Ranking 4 shapes of H₆⁵⁺

Shape I: Sites 1–6 are fixed in the xy plane at (0,1), (1,0), (1,2), (2,1), (3,2) and (5,2), with x in units of 1.75 and y in units of 1.75√3.
Shape II: Sites 1–6 are fixed in the xy plane at (0,2), (1,1), (3,1), (4,0), (4,2) and (6,2), with x in units of 1.75 and y in units of 1.75√3.
Shape III: Sites 1–6 are fixed in the xy plane at (0,0), (1,1), (2,0), (3,1), (5,1) and (6,2), with x in units of 1.75 and y in units of 1.75√3.
Shape IV: Sites 1–6 are fixed in the xy plane at (0,2), (1,1), (1,3), (2,0), (2,2) and (2,4), with x in units of 1.75 and y in units of 1.75√3.
Each site holds a proton. An electron in ℝ³ has H = −½Δ − Σ Zᵢ/rᵢ in atomic units, Zᵢ being the 6 charges and rᵢ its distances to them. How do I, II, III and IV rank by the ground energy E, and by E + U with the nuclear repulsion U?

Bounds are rounded outwards (lower ones down, upper ones up). Differences and the percentage come from the printed bounds.

First, each one's point group, its repulsion, and the upper bound from an atomic orbital exp(−Zᵢrᵢ) on the best site:
I (Cs): U = 8/3.5 + 3/√36.75 + 2/7 + 2/√85.75 is in [3.28227, 3.28228]. Site 4 feels the potential 4/3.5 + 1/6.06 ≈ 1.31, and gives E ≤ −1.80.
II (Cs): U = 5/3.5 + 5/√36.75 + 2/7 + 2/√85.75 + 1/10.5 is in [2.85028, 2.85029]. Site 3 feels the potential 3/3.5 + 2/6.06 ≈ 1.19, and gives E ≤ −1.68.
III (Cs): U = 7/3.5 + 3/√36.75 + 1/7 + 3/√85.75 + 1/√147 is in [3.04417, 3.04418]. Site 4 feels the potential 3/3.5 + 2/6.06 ≈ 1.19, and gives E ≤ −1.68.
IV (C₂v): U = 7/3.5 + 3/√36.75 + 2/7 + 2/√85.75 + 1/√147 is in [3.07904, 3.07905]. Site 5 feels the potential 3/3.5 + 2/6.06 ≈ 1.19, and gives E ≤ −1.68.

By Lieb's monotonicity theorem, E can't fall if none of the 15 distances shrinks.
E(I) ≤ E(II): sending I's sites 1–6 to II's 2, 1, 4, 3, 5, 6 stretches R₁₃ from 3.5 to 6.06, R₂₃ from 6.06 to 9.26, R₂₄ from 3.5 to 6.06, R₂₆ from 9.26 to 10.5 and R₃₅ from 3.5 to 6.06.
E(I) ≤ E(IV): sending I's sites 1–6 to IV's 2, 4, 1, 5, 3, 6 stretches R₂₃ from 6.06 to 7, R₂₄ from 3.5 to 6.06, R₂₅ from 7 to 9.26 and R₂₆ from 9.26 to 12.1.

Write E = −k²/2. Relative to −½Δ + k²/2, each k/rᵢ has the eigenvalue 1/n on the nth shell of Sturmians (hydrogen orbitals with exponent k) about its site. Raising these to 1/(N+1) past shell N can only strengthen the attraction, and dropping them only weaken it, so finite matrices enclose E (Birman–Schwinger). The table has these enclosures, and how many of the 6 pairs they order.
N | I | II | III | IV | by E | by E+U | time
2 | [−3.57, −0.99] | [−3.56, −0.84] | [−3.57, −0.95] | [−3.57, −0.95] | 0 | 0 | 0.1 s
4 | [−2.15, −1.51] | [−2.09, −1.27] | [−2.13, −1.40] | [−2.13, −1.41] | 0 | 0 | 0.2 s
6 | [−1.95, −1.74] | [−1.80, −1.54] | [−1.88, −1.58] | [−1.89, −1.62] | 0 | 1 | 0.3 s
8 | [−1.900, −1.836] | [−1.740, −1.660] | [−1.81, −1.69] | [−1.831, −1.746] | 4 | 5 | 1.3 s
10 | [−1.890, −1.863] | [−1.725, −1.688] | [−1.789, −1.742] | [−1.818, −1.783] | 5 | 5 | 4.2 s

N = 10 leaves open III/IV in E, and III/IV in E + U. The ground state is invariant under its point group, and the same shells give a floor ρ under the second invariant level. So an invariant Gaussian trial function with variance σ² has Temple's E ≥ ⟨H⟩ − σ²/(ρ − ⟨H⟩).
III: 492 functions (27 s) give E ≤ ⟨H⟩ ≤ −1.773486 and σ² ≤ 6.51×10⁻⁵; with ρ = −1.65, E(III) ≥ −1.773486 − 6.51×10⁻⁵/0.123486 ≥ −1.77402.
IV: 284 functions (17 s) give E ≤ ⟨H⟩ ≤ −1.804453 and σ² ≤ 7.16×10⁻⁵; with ρ = −1.6, E(IV) ≥ −1.804453 − 7.16×10⁻⁵/0.204453 ≥ −1.80481.

With the best bounds above, the differences in E are IV − I in [0.058, 0.086], III − IV in [0.03043, 0.03133] and II − III in [0.048, 0.087]. So I < IV < III < II. The widest enclosure is 27% of the least difference between I and II, 0.138. The differences in E + U are III − II in [0.107, 0.146], IV − III in [0.00353, 0.00445] and I − IV in [0.117, 0.146]. So II < III < IV < I.